A correlation in the three-state Potts model with couplings of both signs on the ruby lattice with two types of bond

The infinite ruby lattice has sites A to F in each cell (x,y). With a bare letter meaning cell 0, the bonds of type 1 are the translates of A–D(−1,0), A–E(0,−1), B–D, B–F(0,−1), C–E and C–F(−1,0); those of type 2 are the translates of A–B, A–C, B–C, D–E, D–F and E–F. Each site has one of the colours a, b, c, and δᵢⱼ is 1 for equal colours and 0 otherwise. The Boltzmann weight has a factor (3/2)^δᵢⱼ for each bond of type 1 and (1/6)^δᵢⱼ for each bond of type 2. Bound ⟨δᵢⱼ⟩ on sites A and C, averaged over the lattice's symmetries, in any periodic Gibbs state.

Bounds are rounded outwards (lower ones down, upper ones up), and the gaps between them come from the printed numbers.

Averaging over lattice symmetries and permuting the colours keeps a state Gibbs. In a Gibbs state any finite set of free sites has Boltzmann probabilities given its boundary (the Dobrushin–Lanford–Ruelle equations), but the boundary's distribution is unknown. So any quantity's average lies between its least and greatest conditional mean, and terms that average to zero by symmetry may be added to it first. The tables give these conditional means, with one boundary state for each distinct row of means, and in each ⟨X⟩ is the wanted average.

Let site 0 = A be free, with the boundary 1 = D(−1,0), 2 = E(0,−1), 3 = B, 4 = C. Take X = (δ₀₃ + δ₀₄)/2 and Y = δ₃₄. By symmetry ⟨X⟩ = ⟨Y⟩.
boundary | odds a:b:c | X | Y | X − (1/16)(X − Y) | X − (1/8)(X − Y)
aaaa | 1:16:16 | 1/33 | 1 | 0.091 | 0.152
aaab | 9:4:24 | 13/74 | 0 | 0.165 | 91/592
aabb | 81:1:36 | 1/118 | 1 | 0.070 | 0.132
aabc | 27:2:2 | 2/31 | 0 | 15/248 | 0.056
abaa | 1:36:24 | 1/61 | 1 | 0.078 | 0.139
abab | 1:1:4 | 1/6 | 0 | 0.156 | 0.146
abac | 3:18:2 | 5/46 | 0 | 0.102 | 0.095
abcc | 54:54:1 | 1/109 | 1 | 0.071 | 0.133
X − (1/16)(X − Y) is least at aabc, so ⟨X⟩ ≥ 15/248. X − (1/8)(X − Y) is greatest at aaab, so ⟨X⟩ ≤ 91/592.

Let sites 0 = A and 1 = B be free, with the boundary 2 = D(−1,0), 3 = E(0,−1), 4 = C, 5 = D, 6 = F(0,−1). Take X = δ₀₁, Y = (δ₀₄ + δ₁₄)/2 and V = (δ₀₄ + δ₁₄ + δ₃₆)/3. By symmetry ⟨X⟩ = ⟨Y⟩ and ⟨X⟩ = ⟨V⟩.
boundary | X | Y | V | X + (1/19)(X − Y) − (1/37)(X − V) | X − (5/14)(X − Y) + (1/36)(X − V)
aaaaa | 0.093 | 0.201 | 0.467 | 0.097 | 0.121
aaaab | 83/839 | 141/839 | 94/839 | 0.096 | 0.1233
aaaba | 83/839 | 141/839 | 0.445 | 0.105 | 0.114
aaabb | 53/514 | 0.147 | 0.098 | 0.101 | 0.119
aaabc | 49/477 | 71/477 | 0.099 | 0.100 | 0.119
aabaa | 0.154 | 0.083 | 0.389 | 0.164 | 0.122
aabab | 106/823 | 0.109 | 0.072 | 0.128 | 0.123
aabac | 0.1213 | 0.0780 | 0.0520 | 0.122 | 0.108
aabba | 106/823 | 0.109 | 334/823 | 0.137 | 0.114
aabbc | 91/898 | 0.100 | 0.066 | 0.100 | 0.102
aabca | 0.12135 | 0.07803 | 0.38536 | 0.131 | 0.099
aabcc | 0.09552 | 0.06915 | 0.04610 | 0.09557 | 0.087
abaab | 53/461 | 61/461 | 0.422 | 0.122 | 0.113
abaac | 49/481 | 61/481 | 0.085 | 0.100 | 0.111
ababa | 53/461 | 61/461 | 0.088 | 0.113 | 0.122
ababc | 91/799 | 5/47 | 10/141 | 0.113 | 0.112
abacb | 91/799 | 5/47 | 19/47 | 0.122 | 0.103
abbcb | 49/481 | 61/481 | 201/481 | 0.109 | 0.102
abcab | 0.121 | 0.081 | 0.387 | 0.130 | 0.099
abcba | 0.1207 | 0.0807 | 0.0538 | 0.121 | 0.108
X + (1/19)(X − Y) − (1/37)(X − V) is least at aabcc, so ⟨X⟩ ≥ 0.0955. X − (5/14)(X − Y) + (1/36)(X − V) is greatest at aaaab, so ⟨X⟩ ≤ 0.1233.

Let sites 0 = A, 1 = B and 2 = C be free, with the boundary 3 = D(−1,0), 4 = E(0,−1), 5 = D, 6 = F(0,−1), 7 = E, 8 = F(−1,0). Take X = (δ₀₁ + δ₀₂ + δ₁₂)/3 and Y = (δ₃₈ + δ₄₆ + δ₅₇)/3. By symmetry ⟨X⟩ = ⟨Y⟩.
boundary | X | Y | X + (1/77)(X − Y) | X + (1/74)(X − Y)
aaaaaa | 0.1295 | 1 | 0.118 | 0.118
aaaaab | 0.1215 | 2/3 | 0.114 | 0.114
aaaabb | 0.115 | 1/3 | 0.112 | 0.112
aaaabc | 0.116 | 1/3 | 0.113 | 0.113
aaabab | 0.117 | 1/3 | 0.114 | 0.114
aaabac | 0.114 | 1/3 | 0.111 | 0.111
aaabbb | 74/647 | 0 | 0.116 | 0.116
aaabbc | 0.11098 | 0 | 0.112 | 0.112
aaabcc | 0.107 | 0 | 0.108 | 0.108
aababa | 0.117 | 1 | 0.106 | 0.105
aababb | 74/647 | 2/3 | 0.107 | 0.107
aababc | 0.111 | 2/3 | 0.104 | 0.103
aabaca | 0.1137 | 2/3 | 0.107 | 0.106
aabacb | 0.111 | 1/3 | 0.108 | 0.108
aabacc | 0.107 | 1/3 | 0.104 | 0.104
aabbcc | 0.0984 | 0 | 0.100 | 0.100
aabcbc | 0.107 | 1/3 | 0.104 | 0.104
aabccb | 0.1072 | 0 | 0.109 | 0.109
ababab | 0.1167 | 2/3 | 0.110 | 0.109
ababac | 0.112 | 2/3 | 0.105 | 0.105
ababbc | 0.112 | 1/3 | 0.109 | 0.109
abacbc | 1/9 | 0 | 0.113 | 0.113
abbaab | 0.1167 | 0 | 0.118 | 0.1183
abbaac | 0.1123 | 0 | 0.114 | 0.114
abbcca | 1/9 | 1/3 | 0.108 | 0.108
abcbca | 1/9 | 1 | 23/231 | 0.099
X + (1/77)(X − Y) is least at abcbca, so ⟨X⟩ ≥ 23/231. X + (1/74)(X − Y) is greatest at abbaab, so ⟨X⟩ ≤ 0.1183.

Using every such identity gives a linear program for the boundary states' probabilities. Each row below adds one set of free sites, which replaces any that it contains. Gaps are relative to |⟨δᵢⱼ⟩ − 1/3|, the distance from random states, which is 0.223 at the last row's midpoint.
region added | unknowns | ⟨δᵢⱼ⟩ ≥ | ⟨δᵢⱼ⟩ ≤ | gap | time
each single site | 10 | 0.061 | 0.154 | 42% | 0.02 s
A, B | 25 | 0.099 | 0.121 | 9.9% | 0.02 s
D(−1,0), A | 95 | 0.100 | 0.119 | 8.5% | 0.04 s
A, B, C | 101 | 0.103 | 0.118 | 6.7% | 0.04 s
E(0,−1), A, B | 153 | 0.1059 | 0.1147 | 3.9% | 0.1 s
E(0,−1), F(0,−1), A, B | 75 | 0.1059 | 0.1147 | 3.9% | 0.05 s
D(−1,0), F(−1,0), A, B, C | 196 | 0.1087 | 0.1125 | 1.7% | 0.8 s

In row 6, the range is [0.1000, 0.1288] from one region and its own symmetries alone, the same with identities between single sites and [0.1059, 0.1153] with those between pairs. With the weight (3/2)^(δᵢⱼ) changed to w^(δᵢⱼ), row 6 gives [0.1120, 0.1127] at w = 8/7, [0.1110, 0.1130] at w = 5/4, [0.0865, 0.1217] at w = 2 and [0.0489, 0.1439] at w = 3.